A Jastrow factor for the transverse-field Ising model on a triangle with a tail

Each site has a spin ½ with Pauli matrices X, Y, Z, and a string is a product of these. Enclose the lowest eigenvalue E₀ of
  (a) H = −2Z₁Z₂ − 2Z₁Z₃ − 2Z₂Z₃ − 2Z₃Z₄ − X₁ − X₂ − X₃ − X₄
  (b) H = Z₁Z₂ + Z₁Z₃ + Z₂Z₃ + Z₃Z₄ − 2X₁ − 2X₂ − 2X₃ − 4X₄
  (c) H = 3Z₁Z₂ + 3Z₁Z₃ − 3Z₂Z₃ − 3Z₃Z₄ − X₁ − X₂ − 5X₃ − X₄

Bounds are rounded outwards (lower ones down, upper ones up). Percentages come from the rounded numbers as printed.

(a) Call a bond broken if its ZZ term is positive, and let ψ be the product of a factor x for each broken bond. No off-diagonal element of H is positive, so the least value of Hψ/ψ is a lower bound (Barta). Flipping a spin multiplies ψ by x for each of its bonds that breaks, and by 1/x for each that heals. Divide the size of each ZZ coupling into shares for its first and second site. Then Hψ/ψ is a sum over sites of a field term, the coefficient of X times those factors, and a bond term, the shares of the broken bonds minus those of the others. Each site can be minimized separately. Take
bond | x | shares of its two sites
1–2 | 1/3 | 1, 1
1–3 | 3/4 | 1, 1
2–3 | 3/4 | 1, 1
3–4 | 1/3 | 3/4, 5/4
Each line names a site's bonds, and gives its field term plus its bond term for every pattern, in binary order with 1 for broken (00, 01, 10, 11 for two bonds):
  sites 1 (1–2, 1–3) and 2 (1–2, 2–3), x = (1/3, 3/4), shares (1, 1): −1/4 − 2, −4/9, −9/4, −4 + 2; least −9/4
  site 3 (1–3, 2–3, 3–4), x = (3/4, 3/4, 1/3), shares (1, 1, 3/4): −3/16 − 11/4, −27/16 − 5/4, −1/3 − 3/4, −3 + 3/4, −1/3 − 3/4, −3 + 3/4, −16/27 + 5/4, −16/3 + 11/4; least −47/16
  site 4 (3–4), x = (1/3), shares (5/4): −1/3 − 5/4, −3 + 5/4; least −7/4
So E₀ ≥ −9/4 − 9/4 − 47/16 − 7/4 = −147/16 = −9.1875.

For an upper bound, take these blocks side by side (unnormalized, with Z = 1 on ↑):
  7|↑⟩ + |↓⟩ on site 1, with ⟨X₁⟩ = 7/25, ⟨Z₁⟩ = 24/25
  7|↑↑⟩ + |↑↓⟩ + |↓↑⟩ on sites 2 and 3, with ⟨X₂⟩ = ⟨X₃⟩ = 14/51, ⟨Z₂⟩ = ⟨Z₃⟩ = 49/51, ⟨Z₂Z₃⟩ = 47/51
  4|↑⟩ + |↓⟩ on site 4, with ⟨X₄⟩ = 8/17, ⟨Z₄⟩ = 15/17
A term's mean is the product of its parts' means in the blocks. This gives ⟨H⟩ = −2·(24/25)·(49/51) − 2·(24/25)·(49/51) − 2·(47/51) − 2·(49/51)·(15/17) − 7/25 − 14/51 − 14/51 − 8/17 ≤ −8.5276.

Hence −9.1875 ≤ E₀ ≤ −8.5276, a gap of 7.7% of the trial energy's depth below the spectrum's mean (at 0). Numerically (uncertified) E₀ ≈ −8.6174, so the lower bound has 86% of the slack.

(b) Take
bond | x | shares of its two sites
1–2 | 3/4 | 1/2, 1/2
1–3 | 4/5 | 1/2, 1/2
2–3 | 4/5 | 1/2, 1/2
3–4 | 4/5 | 1/4, 3/4
The site terms are
  sites 1 (1–2, 1–3) and 2 (1–2, 2–3), x = (3/4, 4/5), shares (1/2, 1/2): −6/5 − 1, −15/8, −32/15, −10/3 + 1; least −7/3
  site 3 (1–3, 2–3, 3–4), x = (4/5, 4/5, 4/5), shares (1/2, 1/2, 1/4): −128/125 − 5/4, −8/5 − 3/4, −8/5 − 1/4, −5/2 + 1/4, −8/5 − 1/4, −5/2 + 1/4, −5/2 + 3/4, −125/32 + 5/4; least −85/32
  site 4 (3–4), x = (4/5), shares (3/4): −16/5 − 3/4, −5 + 3/4; least −17/4
So E₀ ≥ −7/3 − 7/3 − 85/32 − 17/4 = −1111/96 ≥ −11.5730.

For an upper bound, take these blocks side by side:
  2|↑↑↑⟩ + 3|↑↑↓⟩ + 3|↑↓↑⟩ + 3|↑↓↓⟩ + 3|↓↑↑⟩ + 3|↓↑↓⟩ + 3|↓↓↑⟩ + 2|↓↓↓⟩ on sites 1, 2 and 3, with ⟨X₁⟩ = ⟨X₂⟩ = ⟨X₃⟩ = 30/31, ⟨Z₃⟩ = 0, ⟨Z₁Z₂⟩ = ⟨Z₁Z₃⟩ = ⟨Z₂Z₃⟩ = −5/31
  |↑⟩ + |↓⟩ on site 4, with ⟨X₄⟩ = 1, ⟨Z₄⟩ = 0
This gives ⟨H⟩ = −5/31 − 5/31 − 5/31 − 2·(30/31) − 2·(30/31) − 2·(30/31) − 4 = −319/31 ≤ −10.2903.

Hence −11.5730 ≤ E₀ ≤ −10.2903, a gap of 12% of the trial energy's depth below the spectrum's mean (at 0). Numerically E₀ ≈ −10.3759, so the lower bound has 93% of the slack.

(c) Take
bond | x | shares of its two sites
1–2 | 2/5 | 3/2, 3/2
1–3 | 3/4 | 0, 3
2–3 | 3/4 | 0, 3
3–4 | 1/2 | 9/4, 3/4
The site terms are
  sites 1 (1–2, 1–3) and 2 (1–2, 2–3), x = (2/5, 3/4), shares (3/2, 0): −3/10 − 3/2, −8/15 − 3/2, −15/8 + 3/2, −10/3 + 3/2; least −61/30
  site 3 (1–3, 2–3, 3–4), x = (3/4, 3/4, 1/2), shares (3, 3, 9/4): −45/32 − 33/4, −45/8 − 15/4, −5/2 − 9/4, −10 + 9/4, −5/2 − 9/4, −10 + 9/4, −40/9 + 15/4, −160/9 + 33/4; least −309/32
  site 4 (3–4), x = (1/2), shares (3/4): −1/2 − 3/4, −2 + 3/4; least −5/4
So E₀ ≥ −61/30 − 61/30 − 309/32 − 5/4 = −7187/480 ≥ −14.9730.

For an upper bound, take these blocks side by side:
  |↑⟩ + 7|↓⟩ on site 1, with ⟨X₁⟩ = 7/25, ⟨Z₁⟩ = −24/25
  7|↑⟩ + |↓⟩ on site 2, with ⟨X₂⟩ = 7/25, ⟨Z₂⟩ = 24/25
  4|↑⟩ + |↓⟩ on site 3, with ⟨X₃⟩ = 8/17, ⟨Z₃⟩ = 15/17
  5|↑⟩ + |↓⟩ on site 4, with ⟨X₄⟩ = 5/13, ⟨Z₄⟩ = 12/13
This gives ⟨H⟩ = 3·(−24/25)·(24/25) + 3·(−24/25)·(15/17) − 3·(24/25)·(15/17) − 3·(15/17)·(12/13) − 7/25 − 7/25 − 5·(8/17) − 5/13 ≤ −13.5881.

Hence −14.9730 ≤ E₀ ≤ −13.5881, a gap of 10% of the trial energy's depth below the spectrum's mean (at 0). Numerically E₀ ≈ −13.7510, so the lower bound has 88% of the slack.